Enclosing the natural occupation numbers of divinylborane

Divinylborane, C₄H₇B, is the planar all-trans zigzag CH₂–CH–BH–CH–CH₂, numbered 1 to 5 in that order. Its chain bonds lie in the yz plane at ±30° to +y, with the even atoms towards +z, and all its angles are 120°. Its bonds, and their symmetric copies, are C1–C2 = 1.35, C2–B3 = 1.55, C–H = 1.09 and B–H = 1.19 Å. Ĥ is the Coulomb Hamiltonian of 4 π electrons (32 more are frozen) in 5 orbitals: π₁² π₂² of Hartree–Fock (RHF) in cc-pVDZ, and the 3 virtual π combinations closest to the STO-3G space. Its rounded integrals define a finite-basis problem, not the continuum one. Energies are in mEh, with totals counted from E(RHF) = −180.202 Eh. The Fock levels are π₁ −396 (25% each on C2 and C4), π₂ −359, π₃ 155 (48% on B3), π₄ 296 (26% each on C2 and C4) and π₅ 423 (41% on B3). Percentages are uncertified weights of orbitals on atoms and, below, of vectors in excitations i → a of the RHF determinant (only the largest are listed).

ψ is the lowest of 28 ¹A₁ states (in C₂v), and n₁ ≥ … ≥ n₅ are the eigenvalues of its spin-summed one-electron density matrix. Given sharp floors L under its energy and β under the next level, bound them from the energies E and occupations of trial states φ: the normalized Møller–Plesset wavefunctions through a given order. Bounds are rounded outwards. Widths are taken from the printed bounds; other table entries, intermediate steps and diagnostics use unrounded values.

As an exception, sums of occupations come from their rounded bounds. The margin (±) from Weyl's inequality is rounded up.

The second ¹A₁ level (58% π₁ → π₃), rounded down, is β = 297. A verified Cholesky factorization of Ĥ − β plus a rank-one term proves that only ψ lies below it (this step needs the whole matrix, and is not timed below). A converged Temple bound gives L ≈ −49.1784. By Eckart, the angle between φ and ψ has sin²θ ≤ (E − L)/(β − L). Half of any orbital's occupation is a probability, sin²α, and no measurement separates two states by more than their angle, so α moves by at most θ. By min–max this holds for each n_k.

Order 2 lies 2.2266 above L, so θ ≤ arcsin √(2.2266/346.178) ≈ 0.08029. Its n₃ = 0.0453 has α = 0.1510, so ψ's lies between 2 sin²(0.1510 − θ) and 2 sin²(0.1510 + θ), in [0.009, 0.106]. Its n₂ = 1.9537 has α = 1.4180, so ψ's lies between 2 sin²(1.4180 − θ) and 2 sin²(1.4180 + θ), in [1.893, 1.990]. Weyl's inequality with the trace distance gives only n₃ = 0.0453 ± 0.161, which does not even prove it positive. The last column divides by the uncertified true n₃ = 0.0713.
φ | dimension | ms to find φ | E − L | θ ≤ | true θ (uncertified) | n₂ of φ | of ψ | n₃ of φ | of ψ | width/n₃
RHF | 1 | <0.1 | 49.2 | 0.387 | 0.26 | 2 | [1.715, 2] | 0 | [0, 0.285] | 4.0
order 1 | 16 | <0.1 | 10.0 | 0.172 | 0.12 | 1.9777 | [1.850, 2] | 0.0216 | [0, 0.148] | 2.1
order 2 | 28 | <0.1 | 2.23 | 0.0803 | 0.058 | 1.9537 | [1.893, 1.990] | 0.0453 | [0.009, 0.106] | 1.4
order 3 | 28 | 0.1 | 0.516 | 0.0387 | 0.027 | 1.9400 | [1.910, 1.964] | 0.0590 | [0.035, 0.088] | 0.74
order 4 | 28 | 0.1 | 0.121 | 0.0187 | 0.013 | 1.9333 | [1.919, 1.947] | 0.0659 | [0.053, 0.080] | 0.38
order 6 | 28 | 0.2 | 0.00594 | 0.00415 | 0.0025 | 1.9290 | [1.9259, 1.9321] | 0.0705 | [0.0674, 0.0736] | 0.087
order 8 | 28 | 0.2 | 0.000213 | 0.000785 | 0.00043 | 1.9284 | [1.9277, 1.9290] | 0.0713 | [0.0706, 0.0719] | 0.018

With order 8's θ ≤ 0.000785:
occupation | φ's natural orbital | in φ | α | in ψ
n₁ | 100% π₁ | 1.93744 | 1.39300 | [1.9368, 1.9380]
n₂ | 100% π₂ | 1.92838 | 1.38041 | [1.9277, 1.9290]
n₃ | 72% π₃ | 0.07125 | 0.18989 | [0.0706, 0.0719]
n₄ | 100% π₄ | 0.06166 | 0.17650 | [0.0611, 0.0623]
n₅ | 72% π₅ | 0.00127 | 0.02517 | [0.00118, 0.00135]

The weak occupations, from n₃ on, add up to [0.1328, 0.1356], while 4 less the others gives [0.1330, 0.1355]. Between 0.02 and 1.98, a common rule for choosing active orbitals, lie n₁ to n₄, and provably no others. Lowering L by 0.1 would widen n₃ to [0.059, 0.085], by 1 to [0.036, 0.117] and by 10 to [0.0009, 0.2459].

Varying C1–C2, with new orbitals, order 8 gives:
C1–C2 | E − L | β − L | θ ≤ | n₂ of φ | of ψ | n₃ of φ | of ψ
1.20 Å | 6.30×10⁻⁵ | 402 | 0.000397 | 1.9529 (π₂) | [1.95261, 1.95310] | 0.0472 (π₃) | [0.04695, 0.04745]
1.35 Å | 0.000213 | 346 | 0.000785 | 1.9284 (π₂) | [1.9277, 1.9290] | 0.0713 (π₃) | [0.0706, 0.0719]
1.50 Å | 0.000605 | 270 | 0.00150 | 1.8949 (π₂) | [1.8935, 1.8963] | 0.1034 (π₃) | [0.1020, 0.1048]
1.60 Å | 0.00113 | 223 | 0.00225 | 1.8676 (π₂) | [1.8653, 1.8699] | 0.1291 (π₃) | [0.1268, 0.1313]

So n₃ rises at each step from 1.20 Å to 1.60 Å.